Certified bond orders and charges of quinoxaline in the Pariser–Parr–Pople model

The molecule is C₈H₆N₂, with the SMILES c1ccc2nccnc2c1. Its 10 heavy atoms, numbered in that order, have one π orbital each, and the 11 bonds are 1–2–…–10, 1–10 and 4–9. The Hamiltonian is H = −t Σ hᵢⱼ + Σ εᵢnᵢ + U Σ nᵢ↑nᵢ↓ + Σ Vᵢⱼ(nᵢ − 1)(nⱼ − 1), where hᵢⱼ = Σσ (c†ᵢσ cⱼσ + h.c.) hops along a bond. Here t = 2.4 eV and U = 11.26 eV. The site energy εᵢ is −2 eV on nitrogens 5 and 8, and 0 elsewhere. The geometry is idealized as flat, with bonds of 1.4 Å and regular rings. The last sum has each pair of atoms once. At r Å apart, Vᵢⱼ is Ohno's form U/√(1 + (Ur/14.4)²) rounded to 0.01 eV, which at the shortest distances gives 7.59 eV at 1.40 Å, 5.25 eV at 2.425 Å and 4.68 eV at 2.80 Å.

Consider the lowest state of this finite lattice model with 10 π electrons and total spin S = Sᶻ = 0, or the equal mixture if there are several. We bound its expectation values of 12 local operators X, such as h₁,₁₀, n₅, n₆↑n₆↓ and S₁·S₁₀. A bond's order is ⟨hᵢⱼ⟩/2.

Bounds are rounded outwards (lower ones down, upper ones up, after a tiny safety margin that can shift even round values). Ratios and percentages come from the printed numbers.

The Hückel levels are −6.039, −4.148, −4.106, −2.400, −1.979, 0.644, 2.400, 2.742, 3.619 and 5.265 eV, so 10 free electrons close a shell below a gap of 2.623 eV. Atom by atom, the frontier orbitals are (0.30, −0.30, −0.54, −0.15, 0.27, 0.15, −0.15, −0.27, 0.15, 0.54) at −1.979 eV and (0.22, 0.22, −0.28, −0.15, 0.47, −0.37, −0.37, 0.47, −0.15, −0.28) at 0.644 eV. A Lanczos vector of spin 0 over 63,504 determinants shows that the lowest singlet has ⟨H⟩ ≤ −28.3379 eV, against −26.9725 eV for the best determinant found, a correlation energy of 1.3654 eV. So that singlet's ⟨X⟩ lies between the least and greatest values over all moments that obey its ceiling on ⟨H⟩, make ⟨A†B⟩ a positive semidefinite matrix, and have ⟨A†Z⟩ = 0 for Z = Σnᵢ − 10 and the total Sᶻ and S⁺. They are also invariant under spin rotations and the symmetry (1↔2, 3↔10, 4↔9, 5↔8, 6↔7). A and B run over 1, cᵢσ, nᵢ, nᵢ↑nᵢ↓, cᵢ↑cᵢ↓ and the spins Sᵢ and the families below, together with adjoints, spin-rotated images and i ↔ j.

level | added | moments | ⟨H⟩ ≥ | room under the ceiling | room/correlation energy | seconds for all X
1 | nᵢ↓cᵢ↑ on the 10 atoms | 250 | −32.9434 | 4.6055 | 337% | 2.0
2 | c†ᵢσ cⱼσ′ and cᵢσ cⱼσ′ on the 11 bonds | 591 | −29.8561 | 1.5182 | 111% | 10
3 | Sᶻᵢcⱼ↑ + S⁻ᵢcⱼ↓ on the 11 bonds; nᵢcⱼ↑ on the 11 bonds; c†ⱼ↓cᵢ↑cᵢ↓ on the 11 bonds | 1883 | −28.9552 | 0.6173 | 45% | 100
4 | stationarity conditions, ⟨[H, A†B]⟩ = 0, true of any eigenstate, for A and B of the form cᵢ↑ or nᵢ↓cᵢ↑ | 1964 | −28.9552 | 0.6173 | 45% | 130

Each end of each interval on ⟨X⟩ has its own verified certificate.

X | free electrons | level 1 | level 2 | level 3 | level 4 | symmetry-averaged trial state
h₁₂ | 1.198 | [−0.72, 2.01] | [0.21, 1.86] | [0.527, 1.650] | [0.527, 1.650] | 1.120
h₁,₁₀ | 1.449 | [−0.14, 2.01] | [0.58, 1.88] | [0.881, 1.753] | [0.881, 1.753] | 1.430
h₃₄ | 1.114 | [−0.33, 1.94] | [0.38, 1.67] | [0.581, 1.472] | [0.582, 1.471] | 1.026
h₄₅ | 1.078 | [−0.32, 1.94] | [0.38, 1.66] | [0.587, 1.462] | [0.591, 1.455] | 1.031
h₄₉ | 1.017 | [−0.64, 1.97] | [0.16, 1.68] | [0.475, 1.467] | [0.475, 1.467] | 1.060
h₁,₁₀ − h₃₄ | 0.335 | [−1.82, 2.17] | [−0.93, 1.40] | [−0.491, 1.100] | [−0.491, 1.100] | 0.404
n₅ | 1.249 | [0.53, 1.78] | [0.81, 1.56] | [0.942, 1.415] | [1.067, 1.299] | 1.169
n₆ | 0.839 | [0.35, 1.44] | [0.58, 1.21] | [0.695, 1.097] | [0.811, 0.993] | 0.897
n₅↑n₅↓ | 0.390 | [−0.01, 0.81] | [0.05, 0.60] | [0.131, 0.478] | [0.173, 0.415] | 0.293
n₆↑n₆↓ | 0.176 | [−0.01, 0.57] | [0.00, 0.38] | [0.045, 0.281] | [0.065, 0.253] | 0.153
S₁·S₁₀ | −0.197 | [−0.71, 0.71] | [−0.56, 0.05] | [−0.464, −0.091] | [−0.464, −0.091] | −0.281
S₄·S₅ | −0.109 | [−0.67, 0.67] | [−0.47, 0.12] | [−0.336, −0.002] | [−0.334, −0.003] | −0.140

Level 4 proves that atom 5 has a negative π charge and that atom 6 has a positive π charge. No level proves that bond 1–10 has a higher order than 3–4, that the interaction lowers ⟨n₆↑n₆↓⟩ or that the interaction lowers ⟨S₁·S₁₀⟩, as in the trial state. Subtracting level 4's intervals of h₁,₁₀ and h₃₄ would give [−0.590, 1.171], 1.11 times as wide as bounding the difference itself. Stationarity narrows the intervals by 0% for S₁·S₁₀ up to 55% for n₆.

A worse trial state raises the ceiling. At level 3 the interval for h₃₄ then grows like this:

ceiling raised by | room | interval | width/√room
0 | 0.6173 | [0.581, 1.472] | 1.1
0.6 | 1.2173 | [0.372, 1.613] | 1.1
2 | 2.6173 | [0.026, 1.804] | 1.1
9 | 9.6173 | [−1.001, 2.001] | 0.97

From the first row to the third, the width goes as the room to the power 0.48, near the ½ expected if the least energy at fixed ⟨X⟩ is quadratic in ⟨X⟩.